The size of the ground state of a Coulomb-plus-logarithmic potential for bottomonium, from energies alone

In the continuum in three dimensions, H = −0.2∇² + V(r), in GeV and GeV⁻¹, for two quarks of mass 5, with V(r) = −0.1/r + 0.6 ln r. Without its wavefunction, bound the ground state's kinetic energy ⟨T⟩, ⟨r²⟩, ⟨1/r⟩, the density at the origin, and the polarizability α, defined by the second-order shift −½αF² under a potential Fz. Each gap is relative to the middle of its interval.

Bounds are rounded outwards (lower ones down, upper ones up), and the least transition energy Δ is rounded down. Gaps and other percentages come from the printed numbers.

Validated node counts give 0.170864 < E < 0.1708641 for the ground state, and put the lowest p level above 0.5930843. So every dipole transition costs at least Δ = 0.42222. The Thomas–Reiche–Kuhn sum Σ(Eₙ − E)|⟨n|z|0⟩|² = 0.2 then gives ⟨r²⟩ ≤ 0.6/Δ ≤ 1.4211 and ⟨T⟩ ≥ 3Δ/4 ≥ 0.31666 (Bertlmann–Martin).

For any f, the ground-state energy E(δ) of H + δf is concave in δ, with slope ⟨f⟩ at 0. So ⟨f⟩ lies between (E(δ) − E)/δ and (E − E(−δ))/δ, which need only lower bounds on E(±δ) and the upper bound on E. A numerical wavefunction was used to choose the size of δ, but any δ gives valid bounds.

For f = T, which changes the mass:
δ | E(δ) above | lower | E(−δ) above | upper | gap
0.1 | 0.20563 | 0.347 | 0.13204 | 0.389 | 11%
0.02 | 0.1781145 | 0.3625 | 0.1634522 | 0.3706 | 2.2%
0.004 | 0.1723268 | 0.3656 | 0.1693948 | 0.3674 | 0.49%

For f = r², H − δf is unbounded below, which gives no upper bound:
δ | E(δ) above | lower
0.05 | 0.23145 | 1.21
0.01 | 0.183919 | 1.305
0.002 | 0.1735237 | 1.3298

For f = 1/r:
δ | E(δ) above | lower | E(−δ) above | upper | gap
0.05 | 0.235625 | 1.295 | 0.102571 | 1.366 | 5.3%
0.01 | 0.184093 | 1.322 | 0.157493 | 1.338 | 1.2%
0.002 | 0.1735213 | 1.3286 | 0.1682012 | 1.3315 | 0.22%

For f = V′ = 0.1/r² + 0.6/r:
δ | E(δ) above | lower | E(−δ) above | upper | gap
0.02 | 0.192648 | 1.089 | 0.148337 | 1.127 | 3.4%
0.004 | 0.1752787 | 1.1036 | 0.1664197 | 1.1111 | 0.68%
0.0008 | 0.1717493 | 1.1065 | 0.1699775 | 1.1083 | 0.16%

From ⟨T⟩ ≤ 0.3674, Heisenberg's inequality gives ⟨r²⟩ ≥ 0.45/⟨T⟩ ≥ 1.2248, and its Coulomb version gives ⟨1/r⟩ ≤ √(⟨T⟩/0.2) ≤ 1.3554. The first is exact for a Gaussian and the second for an exponential. At the uncertified true values, ⟨T⟩ ≈ 0.36650, ⟨r²⟩ ≈ 1.3364 and ⟨1/r⟩ ≈ 1.3300, these two inequalities miss by 8.1% and 1.8%, while the sum rule misses ⟨r²⟩ by 6.3% and ⟨T⟩ by 14%.

Altogether 1.3298 ≤ ⟨r²⟩ ≤ 1.4211. Since α = 2Σ|⟨n|z|0⟩|²/(Eₙ − E), Cauchy–Schwarz with the sum rule gives α ≥ ⟨r²⟩²/0.9 ≥ 1.96 (Kirkwood), and replacing each denominator by Δ gives α ≤ 2⟨r²⟩/(3Δ) ≤ 2.25. By Schwinger's identity, |ψ(0)|² = ⟨V′⟩/(0.8π) is between 0.44026 and 0.44098.

The same steps, at the smallest δ, for other parameters:
- V = −0.3/r + 0.6 ln r has Δ = 0.58391 and 0.4379 ≤ ⟨T⟩ ≤ 0.547, so 0.8226 ≤ ⟨r²⟩ ≤ 1.028, which miss the uncertified 0.93584 by 12% and 9.8%. Concavity gives ⟨r²⟩ ≥ 0.9331, so 0.967 ≤ α ≤ 1.18.